Ground-state phase diagram of the hard-core lattice gas on the two-sublattice honeycomb lattice

The infinite two-sublattice honeycomb lattice consists of the integer points (x, y) with x − y ≡ 1 (type A) or 2 (type B) mod 3, with metric R² = x² + xy + y². Each site has an occupation n = 0 or 1, and H = Σ V nᵢnⱼ − Σ μ nᵢ, counting each pair once, with couplings labelled by symmetry class. No two particles may form a pair of class 1 or 2.

class | R² | example | pairs per site
1 | 1 | (1,0) to (0,1), A–B | 3/2
2 | 3 | (1,0) to (0,2), A–A | 3/2
2′ | 3 | (2,0) to (0,1), B–B | 3/2

Bound the ground-state energy per site, E₀, for all real V₂′, μ_A and μ_B.

With spatial averages θ = ⟨n⟩ and P = ⟨nᵢnⱼ⟩, the energy per site is E = −(1/2)μ_A θ_A − (1/2)μ_B θ_B + (3/2)V₂′P₂′. An inequality that holds in every state of a small cluster can be averaged over all the cluster's symmetry images. That makes it a linear constraint on these moments in any configuration, periodic or not. Below, a, b, c, … are the values on a cluster's sites, in order, and brackets give the classes of their pairs.

On the pair a (2,0), b (0,1) [types BB; in class 2′], L₁ = ⟨a(1−b)⟩ = θ_B − P₂′ ≥ 0.
On the triangle a (1,0), b (2,0), c (0,1) [types ABB; ab, ac excluded; bc in class 2′], the integer N = a+b+c has ⟨N⟩ = θ_A + 2θ_B and ⟨N²⟩ = θ_A + 2θ_B + 2P₂′, so (N−1)(N−2) ≥ 0 gives L₂ = 1 − θ_A − 2θ_B + P₂′ ≥ 0.
On the centred triangle a (1,0), b (−1,1), c (0,1), d (0,2) [types AABA; all pairs excluded], only one particle fits, so L₃ = 1 − 3θ_A − θ_B ≥ 0.
On the centred triangle a (1,−1), b (1,0), c (2,0), d (0,1) [types BABB; ab, bc, bd excluded; ac, ad, cd in 2′], N = a+b+c+d has ⟨N⟩ = θ_A + 3θ_B and ⟨N²⟩ = θ_A + 3θ_B + 6P₂′, so (N−1)(N−2) ≥ 0 gives L₄ = 1 − θ_A − 3θ_B + 3P₂′ ≥ 0.

These, with the obvious θ_A ≥ 0 and P₂′ ≥ 0, enclose a polytope with 7 vertices. As E is linear, its least value at a vertex bounds E₀ from below.

vertex | k with Lₖ = 0 | θ_A | θ_B | P₂′ | E
I | 1, 2, 3 | 0 | 1 | 1 | (3V₂′ − μ_B)/2
II | 1 | 0 | 0 | 0 | 0
III | 1, 3 | 1/3 | 0 | 0 | −μ_A/6
IV | 2, 4 | 0 | 2/3 | 1/3 | (3V₂′ − 2μ_B)/6
V | 4 | 0 | 1/3 | 0 | −μ_B/6
VI | 3, 4 | 1/4 | 1/4 | 0 | (−μ_A − μ_B)/8
VII | 2, 3, 4 | 1/7 | 4/7 | 2/7 | (6V₂′ − μ_A − 4μ_B)/14

Periodic structures realize these:
I: vacancies on type A and particles on type B.
II: the empty lattice.
III: particles only at (1,0), with periods (3,0), (0,3) (6-site √3×√3 cell).
IV: particles only at (2,0), (0,1), with periods (3,0), (0,3) (6-site √3×√3 cell).
V: particles only at (0,1), with periods (3,0), (0,3) (6-site √3×√3 cell).
VI: particles only at (1,0), (1,2), with periods (2,2), (−2,4) (8-site 2×2 cell).
VII: particles only where 4x − y ≡ 1, 8, 11, 14, 20 mod 21 (14-site √7×√7 cell).

As all 7 are realized, the bound is always exact. A realized vertex is a ground state wherever no adjacent vertex (in brackets) is lower:
I: μ_B ≥ 3V₂′ (II), 3μ_B ≥ 9V₂′ + μ_A (III), μ_B ≥ 6V₂′ (IV), 3μ_B ≥ 15V₂′ + μ_A (VII).
II: 3V₂′ ≥ μ_B (I), μ_A ≤ 0 (III), μ_B ≤ 0 (V).
III: 9V₂′ + μ_A ≥ 3μ_B (I), μ_A ≥ 0 (II), μ_A ≥ 3μ_B (VI).
IV: 6V₂′ ≥ μ_B (I), μ_B ≥ 3V₂′ (V), 2μ_B ≥ 3V₂′ + 3μ_A (VII).
V: μ_B ≥ 0 (II), 3V₂′ ≥ μ_B (IV), μ_B ≥ 3μ_A (VI).
VI: 3μ_B ≥ μ_A (III), 3μ_A ≥ μ_B (V), 8V₂′ + μ_A ≥ 3μ_B (VII).
VII: 15V₂′ + μ_A ≥ 3μ_B (I), 3V₂′ + 3μ_A ≥ 2μ_B (IV), 3μ_B ≥ 8V₂′ + μ_A (VI).

The last table starts from the box in which each moment has its own range, and admits the Lₖ by cluster size. It counts the region's vertices and those that a structure realizes. The searches whose results were kept took under 0.01 s, with candidate clusters and inequalities already listed.

inequalities | vertices | realized | relative volume
none | 8 | 2 | 29.1
up to 2 sites | 6 | 2 | 14.5
up to 3 sites | 4 | 2 | 2.42
up to 4 sites | 7 | 7 | 1.00